A particle in a floor plan of seven rectangles

A B C ·
D E F G

The columns are 4, 2, 2 and 4 wide, and the rows, from the top, 1 and 1 high. Bound the lowest eigenvalue λ of the continuum −∇² in the lettered region, with ψ = 0 on its walls. How much does λ rise when one rectangle is removed?

Bounds, including those on each rise, are rounded outwards (lower ones down, upper ones up). Gaps and rises come from the printed bounds.

Enlarging the region lowers λ, so the enclosing 12×2 box gives λ ≥ π²(1/144 + 1/4) ≥ 2.535. Rounding it into a disc of the same area 20 also lowers it (Faber–Krahn), so λ ≥ 2.4048²π/20 ≥ 0.9084. Along a wall-to-wall chord of length ℓ, the kinetic energy is at least π²/ℓ² per unit probability. Summed over the axis-parallel chords through a point, 1/ℓ² is 1/144 + 1/4 = 37/144 in D, E and F; 1/64 + 1/4 = 17/64 in A, B and C; 1/144 + 1 = 145/144 in G. So λ ≥ 37π²/144 ≥ 2.535.

The inscribed 8×2 rectangle ABCDEF gives λ ≤ 17π²/64 ≤ 2.622.

Hersch's method gives each shared edge its own number p, and adds p∫ψ² over that edge to the energy on one side and −p∫ψ² on the other, which changes nothing in total. Each rectangle then separates into intervals with these Robin coefficients at their ends (∞ at walls), and λ is at least the lowest rectangle's level. The table gives each interval's two coefficients and its ground state, with rounded constants and coordinates measured within the rectangle, and adds up the exact levels, each rounded down.

rectangle | x ends: ground state | y ends: ground state | level ≥
A | (∞, −0.009): sin(0.387x) | (−0.001, ∞): sin(1.57(1−y)) | 0.1496 + 2.4654 = 2.6150
B | (0.009, 0.332): cos(0.375x − 0.024) | (0.004, ∞): sin(1.57(1−y)) | 0.1403 + 2.4753 = 2.6156
C | (−0.332, ∞): sin(0.486(2−x)) | (−0.043, ∞): sin(1.54(1−y)) | 0.2357 + 2.3806 = 2.6163
D | (∞, −0.014): sin(0.384x) | (∞, 0.001): sin(1.57y) | 0.1471 + 2.4694 = 2.6165
E | (0.014, 0.371): cos(0.395x − 0.035) | (∞, −0.004): sin(1.57y) | 0.1559 + 2.4593 = 2.6152
F | (−0.371, 2.693): sin(0.251(2−x) + 0.093) | (∞, 0.043): sin(1.60y) | 0.0628 + 2.5526 = 2.6154
G | (−2.693, ∞): sinh(2.69(4−x)) | (∞, ∞): sin(πy) | −7.2523 + 9.8696 = 2.6173

Hence λ ≥ 2.6150, set by A. Subdividing tightens this. Each row below uses the optimal p on its grid for the lower bound, and Rayleigh–Ritz with piecewise biquadratic functions for the upper one. Graded parts grow as 1:3:5:… from both ends.

parts per side | numbers p | functions | lower | upper | gap/upper | time
1 | 8 | 17 | 2.6157 | 2.6388 | 0.88% | 8 ms
2 equal | 44 | 89 | 2.6165 | 2.6201 | 0.14% | 10 ms
4 equal | 200 | 401 | 2.6173 | 2.6185 | 0.046% | 30 ms
8 equal | 848 | 1697 | 2.61774 | 2.61828 | 0.021% | 80 ms
8 graded | 848 | 1697 | 2.61798 | 2.61823 | 0.0095% | 0.1 s
16 graded | 3488 | 6977 | 2.618128 | 2.618193 | 0.0025% | 0.4 s

The certificate's 2.6150 closes 96% of the gap between the chords' 2.535 and the upper bound 2.618193.

Removing a rectangle can only raise λ. The same method encloses the new level, here for four of the rectangles, favouring the well-occupied ones, beside the (uncertified) probability that each held before. Rises are measured from [2.618128, 2.618193].

removed | probability | lower | upper | rise
A | 24% | 3.029 | 3.032 | 15% to 16%
B | 21% | 3.055 | 3.057 | 16% to 17%
C | 4.9% | 2.733 | 2.734 | 4.3% to 4.5%
F, which cuts off G | 5.0% | 2.733 | 2.734 | 4.3% to 4.5%